A lower bound from overlapping impurity models for a 14-site piece of the square lattice in the Hubbard model

The sites, with one orbital each, lie on a square grid:

     1   2
 3   4   5   6   7
 8   9  10  11  12
    13  14

The 19 nearest-neighbour bonds are 1–2, 3–4–5–6–7, 8–9–10–11–12, 13–14, 1–4, 2–5, 3–8, 4–9, 5–10, 6–11, 7–12, 9–13 and 10–14. The Hamiltonian is H = −t Σ hᵢⱼ + Σ εᵢnᵢ + U Σ nᵢ↑nᵢ↓, where hᵢⱼ = Σσ (c†ᵢσ cⱼσ + h.c.) hops along a bond. Here t = 1 and U = 1, so energies are in units of t. The site energy εᵢ is 2 on sites 2 and 14, and 0 elsewhere.

We bound E₀, the lowest energy of this finite lattice model with seven electrons, by writing H as small impurity models plus free electrons.

Bounds are rounded outwards (lower ones down, upper ones up). Gaps and their percentages come from the printed numbers.

The one-electron levels are −2.962, −2.111, −1.393, −1.120, −0.524, −0.331, 0.322, 0.363, 0.606, 0.820, 2, 2.140, 2.788 and 3.401, so seven free electrons leave an open shell, with one in the orbital at −1.120. The best determinant found gives −13.112 and a Lanczos vector of spin 1/2 over 364,364 determinants gives E₀ ≤ −13.211. The difference, 0.099, serves as the correlation energy.

Let P be the spin-summed density matrix of free electrons at a temperature τ. For τ = 0.1, the best of seven tried for single sites, the chemical potential is −1.10 and the occupations, each rounded from its full value, are over 1.99 (×2), 1.90, 1.10, 0.01 and under 0.01 (×9). In P, site i is tied to just one other orbital, its bath fᵢ ∝ Σ Pᵢⱼcⱼ over j ≠ i. Since n↑n↓ = 0.5(n − 1)² + 0.5(n − 1), we take from H, for each site, the two-orbital piece 0.5(nᵢ − 1)² − vΣσ(c†ᵢσfᵢσ + h.c.) + a(nᵢ − 1) + b(Σσ f†ᵢσfᵢσ − 1), with fᵢ normalized. What remains has no interaction, and the lowest energies of all the parts add up to a lower bound, although the fᵢ overlap. A piece's lowest energy is taken over all electron numbers. Below, fᵢ is row i of 100P, rounded and without its smallest entries, for the first of the equivalent sites; v, a and b are tuned; and the slack is the piece's mean in the symmetry-averaged trial state less its bound.

sites | fᵢ ∝ | v | a | b | energy ≥ | slack
1, 13 | 51c₄ + 39c₅ + 23c₂ + 23c₃ − 22c₁₃ − 15c₁₁ − 14c₁₂ − 11c₁₄ − 10c₁₀ + 9c₆ − 7c₉ − 4c₇ | 0.24 | 0.76 | 0.12 | −0.4474 | 0.010
2, 14 | 27c₅ + 24c₄ + 23c₁ + 11c₆ − 11c₁₃ − 8c₈ − 6c₉ − 6c₁₂ + 5c₃ − 4c₁₄ | 0.07 | 0.72 | 0.02 | −0.2421 | 0.004
3, 8 | 46c₄ + 40c₈ + 24c₉ + 23c₁ − 15c₁₀ − 13c₁₁ − 8c₁₄ + 6c₇ + 5c₂ − 4c₆ + 3c₅ | 0.13 | 0.62 | 0.07 | −0.2274 | 0.033
4, 9 | 51c₁ + 46c₃ + 46c₅ + 24c₂ + 24c₈ + 24c₉ − 13c₁₁ − 13c₁₂ + 8c₆ − 7c₁₃ − 6c₁₄ − 4c₇ + 3c₁₀ | 0.61 | 0.88 | 0.34 | −1.0728 | 0.010
5, 10 | 46c₄ + 39c₁ + 37c₆ + 30c₁₀ + 27c₂ + 19c₁₁ − 15c₈ − 10c₁₃ + 7c₇ + 3c₃ + 3c₉ | 0.22 | 0.57 | 0.14 | −0.3278 | 0.042
6, 11 | 45c₁₁ + 42c₇ + 38c₁₂ + 37c₅ + 19c₁₀ − 15c₁₃ − 13c₈ − 13c₉ + 11c₂ + 9c₁ + 8c₄ − 4c₃ | 0.5 | 0.85 | 0.05 | −0.9685 | 0.009
7, 12 | 46c₁₂ + 42c₆ + 38c₁₁ − 14c₁₃ − 13c₉ + 7c₅ + 6c₃ − 6c₁₄ − 4c₁ − 4c₄ | 0.14 | 0.61 | 0.07 | −0.2335 | 0.025

The 14 pieces add up to at least −7.039. H's one-body matrix less theirs has eigenvalues e = −2.979, −2.011, −1.558, −1.553, −1.550, −1.547, −0.887, −0.833, −0.744, −0.084, 0.768, 1.061, 1.935 and 2.342, and the remainder is Σ e(n − 1) over those orbitals, plus Σεᵢ + (U/2)(7 − 14) = 0.5. With 7 electrons Σ e(n − 1) is at least −7.010, so E₀ ≥ 0.5 − 7.01 − 7.039 = −13.549. The 14 pieces' slacks add up to 0.266, which is 79% of the 0.338 between this and the upper bound.

With P unrounded, τ sets how far the baths reach. A piece can also be a bond with its baths (orthogonalized to it and each other), any one-body terms and tuned shares of U. Each bound is found and verified in about 0.2 s for sites and 1.7 s for bonds, and gaps are shares of the correlation energy.

τ | neighbours' share of Σ Pᵢⱼ², i ≠ j | E₀ ≥ from 14 sites | gap | E₀ ≥ from 19 bonds | gap
0.1 | 67% | −13.512 | 304% | −13.398 | 189%
0.2 | 70% | −13.519 | 311% | −13.394 | 185%
0.3 | 74% | −13.581 | 374% | −13.406 | 197%
0.5 | 80% | −13.685 | 479% | −13.434 | 225%
0.7 | 84% | −13.741 | 535% | −13.457 | 248%
1 | 89% | −13.787 | 582% | −13.488 | 280%
2 | 96% | −13.808 | 603% | −13.544 | 336%

Without baths, the bounds and gaps are −14.051 (848%) for sites, −13.995 (792%) for bonds, −13.864 (660%) for triples and −13.684 (478%) for connected sets of four. At best, −13.394 ≤ E₀ ≤ −13.211. At other U, the best of those temperatures give:

U | best determinant | E₀ ≤ | τ | E₀ ≥ from sites | gap | τ | E₀ ≥ from bonds | gap
0.5 | −13.5771 | −13.6030 | 0.1 | −13.7524 | 577% | 0.1 | −13.6816 | 303%
2 | −12.205 | −12.571 | 0.2 | −13.200 | 172% | 0.2 | −12.972 | 110%
4 | −10.585 | −11.704 | 0.3 | −12.890 | 106% | 0.7 | −12.443 | 66%
8 | −8.852 | −10.824 | 0.5 | −12.605 | 90% | 1 | −11.930 | 56%